Partition function of an Ising spin glass on a preferential-attachment graph

Spins σ = ±1 on sites a to n have H = −ΣJσσ′ over 24 bonds.
J = 1: ad, ai, bc, cm, gj
J = −1: ac, al, be, em
J = 2: af, an, ck, di, ej, fh
J = −2: ag, ak, bd, bh, bn, ce, df, dg, fl
Bound ln Z at kT = 3.

Bounds are rounded outwards (lower ones down, upper ones up), and the gaps between them come from the printed numbers.

As a trial state, keep only the tree ag, ak, an, bh, bn, ce, ck, dg, di, ej, em, fh, fl. Correlations multiply along it, with t₁ = tanh(1/3) = 0.3215 and t₂ = tanh(2/3) = 0.5828, so the other bonds' J⟨σσ⟩ are: ac via k, t₂²; ad via g, t₂²; af via nbh, 2t₂⁴; ai via gd, t₂³; al via nbhf, t₂⁵; bc via nak, t₂⁴; bd via nag, 2t₂⁴; be via nakc, t₂⁵; cm via e, t₁t₂; df via ganbh, −2t₂⁶; gj via akce, −t₂⁵. Gibbs–Bogoliubov adds (t₁t₂ + 2t₂² + t₂³ + 5t₂⁴ + t₂⁵ − 2t₂⁶)/T to 14 ln 2 + 12 ln cosh(2/3) + ln cosh(1/3), so ln Z ≥ 12.791. Retuning the tree's correlations gives 13.292, with bn moving most, to −0.94.

If a random tree contains each bond with probability ρ, then H is the mean of tree models with couplings J/ρ, and convexity bounds ln Z from above. With the two trees
ad, ag, ai, al, bc, bn, ce, ck, df, ej, em, fh, gj
ac, af, ak, an, bd, be, bh, cm, dg, di, ej, fh, fl
equally likely, ln Z ≤ 14 ln 2 + (13/2) ln cosh(2/3) + (13/2) ln cosh(4/3) ≤ 15.651. Weighting all spanning trees by Π|J| makes ρ = |J| times the effective resistance: it runs from about 0.21 on ad to about 0.78 on ej. The unrounded values give 15.499.

Any n sites can hold Σρ ≤ n − 1, and within that limit the best ρ evens out |J|/ρ. Taking the densest part each time, and then contracting it, gives the bonds among a, b, d, f, g, h, n, with Σ|J| = 19 for six tree bonds; then ac, ai, ak, al, bc, be, ce, ck, di, ej, fl, gj, with Σ|J| = 18 for six tree bonds; then cm, em, with Σ|J| = 2 for one tree bond. So ln Z ≤ 14 ln 2 + 6 ln cosh(19/18) + 6 ln cosh(1) + ln cosh(2/3) ≤ 15.375, whatever the signs.

Splitting Z by the relative signs of some spins merges them into one, which feels the sum of their fields. Each line bounds one branch's ln Z with its own best ρ, after any constant ΣJσσ′/T among the merged spins.
a = d: field −2b − c − 4g + 3i − 2k − l + 2n; 1/3 + 13 ln 2 + ln cosh(4/3) + 7 ln cosh(1) + 3 ln cosh(7/9) + ln cosh(2/3) ≤ 14.124
a = −d: field 2b − c + 4f − i − 2k − l + 2n; −1/3 + 13 ln 2 + ln cosh(4/3) + 3 ln cosh(10/9) + 4 ln cosh(1) + 2 ln cosh(2/3) + 2 ln cosh(1/3) ≤ 13.207
a = d = b: field −e − 4g − 2h + 3i − 2k − l; −1/3 + 12 ln 2 + ln cosh(4/3) + ln cosh(1) + 4 ln cosh(5/6) + 3 ln cosh(7/9) + ln cosh(2/3) ≤ 11.415
a = d = −b: field −2c + e − 4g + 2h + 3i − 2k − l + 4n; 1 + 12 ln 2 + 2 ln cosh(4/3) + 5 ln cosh(1) + 3 ln cosh(7/9) + ln cosh(2/3) ≤ 13.938
a = −d = b: field −e + 4f − 2h − i − 2k − l; 1/3 + 12 ln 2 + 2 ln cosh(4/3) + ln cosh(1) + 3 ln cosh(7/9) + 2 ln cosh(2/3) + 2 ln cosh(1/3) ≤ 11.853
a = −d = −b: field −2c + e + 4f + 2h − i − 2k − l + 4n; −1 + 12 ln 2 + 3 ln cosh(4/3) + 4 ln cosh(1) + 2 ln cosh(2/3) + 2 ln cosh(1/3) ≤ 11.700
The table sums Z over these branches and those of further splits, giving each its own retuned tree for the lower bound. The spins are picked greedily for the upper bound, in an untimed search. Gaps are relative to ln Z − 14 ln 2, which by enumeration is 3.986.
spins merged | ln Z ≥ | ln Z ≤ | gap | time
ad | 13.503 | 14.461 | 24% | 0.1 s
adb | 13.571 | 14.209 | 16% | 0.2 s
adbf | 13.604 | 14.072 | 12% | 0.3 s
adbfc | 13.648 | 13.951 | 7.6% | 0.5 s
adbfcj | 13.671 | 13.715 | 1.1% | 0.9 s
adbfcje | 13.689 | 13.690 | 0.025% | 0.2 s

Of seven rings of 3 bonds, adf is frustrated; of nine rings of 4 bonds, adfl, afdg, afdi and bdfh are frustrated. Enumeration gives the levels −33 (×2), −31 (×2), −29 (×2), −27 (×18), … and ln Z = 13.690. Bethe's choice ρ = 1 gives 13.307, which the bounds already show to be too low. At other temperatures, without branching, ln Z is bounded as follows.
T | tree ≥ | exact | reweighted ≤
12 | 9.88 | 9.95 | 10.11
6 | 10.44 | 10.70 | 11.28
3/2 | 23.11 | 23.16 | 26.96
3/4 | 44.76 | 44.77 | 52.71